An exciton moving across a magnetic field

An electron and a hole with mass ratio m_h/m_e = 1 have pseudomomentum K = 2 across a field B = 4, which puts their guiding centres K/B = 0.5 apart. In units with reduced mass and Coulomb coupling 1, their relative motion has H = ½p² + 2(x − 0.5)² + 2y² − 1/r. Enclose E, the lowest level with even parity under y → −y and even parity under z → −z, in the 3D continuum.

Bounds, including intermediate ones, are rounded outwards (lower ones down, upper ones up). Gaps and percentages come from the printed numbers.

Expanded, H = H₀ − 1/r with H₀ = ½p² + 2ρ² − 2x + 0.5, where ρ² = x² + y². Its normal modes have Ω = 2 along x; Ω = 2 along y, and motion along z is free. So its spectrum in the sector starts at E₀ = 2.

Dropping the harmonic terms leaves the Coulomb level n = 1, so E ≥ −1/2. Giving 0.285p² to the attraction puts its level n = 1 at −0.5/0.57. Then H₀ − 0.285p² starts at 2·√0.43 ≥ 1.311. Together, E ≥ 0.433. From above, the trial function e^(−λr) with nℓ, abs(m) = 1s, 0 has ⟨H⟩ = 0.5λ² − λ + 0.5 + 4/λ², and λ = 2 gives E ≤ 1.5.

To prove E ≥ ε, show that H − ε has no negative eigenvalue. For a share t of the kinetic energy, write H − ε = [t(p² + λ²)/2 − 1/r] + W. The bracket is diagonal in the Sturmians, which are Coulomb functions with the common exponent λ and ⟨1/r⟩ = 1. Its entries are tλn − 1, with n = radial nodes + ℓ + 1, so only the first few are negative. If W ≥ 0, then W ≥ WP(PWP)⁻¹PW for any projector P (Aronszajn), and with P on a few Sturmians that leaves a finite matrix. For one function φ, with w = ⟨s, Wφ⟩ on each Sturmian s, the determinant changes sign, so that one negative eigenvalue is lifted, if ⟨φ, Wφ⟩ + Σw²/(tλn − 1) < 0. Sturmians left out of a table have w = 0.

Take t = 0.3, λ = 2.5 and ε = 0.73. Then H₀ − 0.15p² starts at 2·√0.7 ≥ 1.6733. That is at least ε + tλ²/2 = 1.6675, so W ≥ 0. For the single Sturmian φ with nℓ, abs(m) = 1s, 0,
  Wφ = [1.75/r − 3.355 + 2ρ² − 2x]φ.
The table has each operator's element between s and φ at λ = 1. By scaling, w is their sum with the weights −3.355/2.5 = −1.342, 2/2.5³ = 0.128 and −2/2.5² = −0.32, plus 1.75 for s = φ.
s (nℓ, abs(m)) | overlap | ρ² | x | w | tλn − 1 | w²/(tλn − 1)
1s, 0 | 1 | 2 | 0 | 0.6640 | −0.25 | −1.764
2s, 0 | −√2/2 | −3√2 | 0 | 0.4059 | 0.5 | 0.3295
2p, 1 | 0 | 0 | −√2 | 0.4525 | 0.5 | 0.4095
3s, 0 | 0 | 2√3 | 0 | 0.4434 | 1.25 | 0.1573
3p, 1 | 0 | 0 | √2/2 | −0.2263 | 1.25 | 0.04097
3d, 0 | 0 | −√6 | 0 | −0.3135 | 1.25 | 0.07863
4s, 0 | 0 | −1 | 0 | −0.1280 | 2 | 0.008192
4d, 0 | 0 | 1 | 0 | 0.1280 | 2 | 0.008192
The last column and ⟨φ, Wφ⟩ = 0.6640 add up to −0.068 < 0. That lifts the bracket's only negative entry, so E ≥ 0.73.

A mixture φ = Σ c·s does better, at t = 0.43, λ = 1.8 and ε = 0.78. Then H₀ − 0.215p² starts at 2·√0.57 ≥ 1.5099. That covers ε + tλ²/2 = 1.4766. With ⟨X⟩ for ⟨s, Xφ⟩ at λ = 1.8,
  w = ⟨s, Wφ⟩ = 1.026·n·c − 1.9⟨1⟩ + 2⟨ρ²⟩ − 2⟨x⟩.
s (nℓ, abs(m)) | c | ⟨1⟩ | ⟨ρ²⟩ | ⟨x⟩ | w | tλn − 1 | w²/(tλn − 1)
1s, 0 | 15 | 7.548 | 3.689 | 0.4365 | 7.554 | −0.226 | −252.5
2s, 0 | 2 | −3.6703 | −6.1110 | −0.92593 | 0.7074 | 0.548 | 0.91
2p, 1 | −1 | −1.1111 | −2.0576 | −4.6954 | 5.335 | 0.548 | 51.94
3s, 0 | 0 | −1.3608 | 2.1896 | 0.75602 | 5.453 | 1.322 | 22.49
3p, 1 | 0 | 0.55556 | 3.0864 | 0.80451 | 3.508 | 1.322 | 9.309
3d, 2 | 0 | 0 | 0 | 0.9259 | −1.852 | 1.322 | 2.594
3d, 0 | 0 | 0 | −3.330 | −0.5346 | −5.591 | 1.322 | 23.65
4s, 0 | 0 | 0 | 1.793 | −0.2182 | 4.022 | 2.096 | 7.718
4p, 1 | 0 | 0 | −1.952 | 0.9760 | −5.856 | 2.096 | 16.36
4d, 2 | 0 | 0 | 0 | −0.3780 | 0.7560 | 2.096 | 0.27
4d, 0 | 0 | 0 | −0.3379 | 0.2182 | −1.112 | 2.096 | 0.59
4f, 1 | 0 | 0 | 1.063 | 0 | 2.126 | 2.096 | 2.156
5s, 0 | 0 | 0 | −1.084 | 0 | −2.168 | 2.87 | 1.638
5p, 1 | 0 | 0 | 0.4601 | 0 | 0.9202 | 2.87 | 0.30
5d, 0 | 0 | 0 | 0.9073 | 0 | 1.815 | 2.87 | 1.148
5f, 1 | 0 | 0 | −0.3757 | 0 | −0.7514 | 2.87 | 0.20
Here Σ cw = 109.4 and the last column sums to −111.2. Their total is negative, so E ≥ 0.78.

Now P takes all Sturmians with n ≤ N. The upper bound is Rayleigh–Ritz's in the same shells, with its own λ, and both are checked in interval arithmetic.
N | functions | λ | t | lower | upper | gap/binding | seconds, given λ
1 | 1 | 2.5 | 0.3 | 0.73 | 1.50 | 0.70 | 0.03
2 | 3 | 3 | 0.22 | 0.77 | 1.10 | 0.30 | 0.04
3 | 7 | 2.5 | 0.275 | 0.838 | 0.976 | 0.12 | 0.04
5 | 22 | 2.5 | 0.266 | 0.877 | 0.905 | 0.025 | 0.05
7 | 50 | 4 | 0.122 | 0.8894 | 0.8949 | 0.0050 | 0.09
10 | 125 | 4 | 0.122 | 0.89253 | 0.89298 | 4.1e-4 | 0.2
14 | 308 | 4 | 0.122 | 0.892817 | 0.8928400 | 2.1e-5 | 1
17 | 525 | 4 | 0.122 | 0.8928309 | 0.8928346 | 3.3e-6 | 2
λ and t are only roughly tuned in each row, so a row can do worse than an earlier bound. The binding energy obeys 1.1071654 ≤ E₀ − E ≤ 1.1071691, and relative gaps use its lower end. The earlier lower bounds fall short of the best upper one by 126% (free atom), 42% (shared kinetic energy), 15% (one-function projection) and 10% (mixture).

Keeping only the lowest angular momenta, at N = 14 and the same λ, with t searched afresh:
max ℓ | its weight in ψ at N = 17 (uncertified) | lower | upper
0 | 0.8404 | 0.68 | 1.33
1 | 0.1098 | 0.825 | 1.01
2 | 0.0369 | 0.865 | 0.936
3 | 0.0088 | 0.882 | 0.907
4 | 0.0026 | 0.8873 | 0.8997

The best Ritz function's moments (uncertified), with the first trial's in brackets, are ⟨1/r⟩ ≈ 1.51 (2.00), ⟨x²⟩ ≈ 0.337 (0.250), ⟨y²⟩ ≈ 0.205 (0.250), ⟨z²⟩ ≈ 0.541 (0.250) and ⟨x⟩ ≈ 0.341 (0).

Other levels, bounded the same way:
sector | level | lower | upper | level − E ≥ | ≤
odd in y, even in z | 1 | 3.2793 | 3.2801 | 2.3864 | 2.3873

Varying K/B, which leaves E₀ the same:
K/B | binding at least | at most
0.05 | 1.2789 | 1.2790
0.3 | 1.2149 | 1.2150
0.5 | 1.1071 | 1.1072
0.65 | 1.0040 | 1.0042